Two protons and two neutrons in the 0d5/2 shell with J = 0 and J = 2 pairing: bounds on the lowest T = 0 level

Two protons and two neutrons occupy one j = 5/2 orbit, a finite basis of 12 states, as in the simplest model of ²⁰Ne on a ¹⁶O core. In MeV,
H = −n₀ − 0.25 n₂,
where n_J counts the pairs of angular momentum J = 0, …, 5 (isospin 1 for even J, 0 for odd). Bound E, the lowest of the 13 levels with isospin T = 0 and any total spin I.

Bounds are rounded outwards (lower ones down, upper ones up). Gaps and percentages come from the printed numbers.

⟨H⟩ depends only on the mean n_J ≥ 0, so minimizing it under any conditions that every state obeys bounds E from below. There are 4·3/2 = 6 pairs, so E ≥ 6·(−1) = −6. Written as a sum over pairs, T² fixes Y = n₀ + n₂ + n₄ at T(T + 1)/2 + 3·4·2/8 = 3. These sum rules give −3.000, at n₀ = 3 and n₁ = 3.

The square of the rank-k multipole operator (k = 1, …, 5) can't be negative. Recoupled into pairs, it is G_k = 4 + 2 Σ R_k(J) n_J ≥ 0, with R_k(J) = −6(−1)^J{5/2 5/2 J; 5/2 5/2 k} (a 6j symbol). The isovector one (k ≥ 1) is G′_k = 12 + 2 (Σ_(J even) − 3 Σ_(J odd)) R_k(J) n_J ≥ 0. The SO(5) quasi-spin Casimir gives n₀ = [(4 − v)(14 − v)/4 + t(t + 1)]/6 at seniority v and reduced isospin t. State counting allows (v, t) = (0, 0), (2, 1) and (4, 0), with n₀ = 7/3, 4/3 and 0, so n₀ ≤ 7/3.

Of these 11 inequalities the minimum violates four. Each step imposes the violated one that raises the bound most.
1. Imposing n₀ ≤ 7/3 gives E ≥ −2.500, at n₀ = 7/3, n₁ = 3 and n₂ = 2/3. In its place, G₁ (which was −7.3) would give no gain, G₃ (which was −3.9) would give no gain and G′₅ (which was −6.9) would give no gain.
2. G₁ = 4 − (70 n₀ + 62 n₁ + 46 n₂ + 22 n₃ − 10 n₄ − 50 n₅)/35 is −48/7 there. Imposing G₁ ≥ 0 gains nothing, but moves the minimum to n₀ = 7/3, n₁ = 6/7, n₂ = 2/3 and n₅ = 15/7.
3. G₃ = 4 − (210 n₀ + 66 n₁ − 87 n₂ − 79 n₃ + 95 n₄ − 25 n₅)/105 is −1/7 there. Imposing G₃ ≥ 0 gains nothing, but moves the minimum to n₀ = 7/3, n₁ = 27/35, n₂ = 2/3, n₃ = 2/15 and n₅ = 44/21.
Now all 11 hold. The linear program's multipliers give a certificate, in which no term after the first is negative in this sector. Using Σ n_J = 6,
H = −2.5 + 0.25 n₄ + 0.75 (7/3 − n₀) − 0.25 (Y − 3) ≥ −2.5.
Leaving out one group at a time, the linear program can spare seniority, the G′_k, the even-rank G_k or the odd-rank G_k.

Trial states in this sector bound E from above. The one of seniority 0, with n_J ≈ 2.33, 0.43, 0.24, 1.00, 0.43, 1.57, gives E ≤ −2.392. The best T = 0 vector in 29 determinants (9 ms), with n_J ≈ 2.32, 0.53, 0.37, 0.77, 0.32, 1.71, gives E ≤ −2.4077. The best vector's excess of 0.0923 MeV over −2.500 comes from the certificate's terms (multiplier times value in the unrounded state), led by 0.25·0.315 for n₄ (85%) and 0.75·0.0179 for (7/3 − n₀) (15%).

For O of the form a†a†a† (T1) or a†a†a (T2), the three-body terms of O†O + OO† ≥ 0 cancel, which leaves 25 matrix conditions on the n_J, of size ≤ 6. Step 3 violates nine, above all T2 at rank 1/2 and isospin 1/2. That one implies −88 n₀ − 89 n₁ + 186 n₂ + 227 n₃ − 55 n₄ + 32 n₅ ≥ 0, where step 3 has −53, and this cut alone gives −2.456. With all 25, a minimum (uncertified) has n_J ≈ 2.31, 0.54, 0.38, 0.74, 0.30, 1.72.
conditions | E ≥ | gap | time
sum rules | −3.000 | 30% | <1 ms
linear program | −2.500 | 4.7% | 1 ms
+ T1 | −2.500 | 4.7% | 10 ms
+ T2 | −2.4092 | 0.077% | 40 ms
Gaps to the upper bound are shares of the 1.9577 MeV of binding below −0.4500, the mean energy of all T = 0 states. So −2.4092 ≤ E ≤ −2.4077 MeV, with the lower bound from the T2 row, whose own certificate isn't printed.

Adding ⟨H⟩ ≤ −2.4 and extremizing each n_J encloses its mean in the true lowest state.
J | linear program | + T1, T2
0 | 2.20 to 2.34 | 2.27 to 2.34
1 | 0.45 to 0.92 | 0.45 to 0.62
2 | 0.26 to 0.80 | 0.27 to 0.52
3 | 0.00 to 0.95 | 0.56 to 0.94
4 | 0.00 to 0.40 | 0.21 to 0.40
5 | 1.60 to 2.36 | 1.61 to 1.83
An average state of this isospin has n₀ = 0.2, so the lowest one has at least 11.3 times as many J = 0 pairs.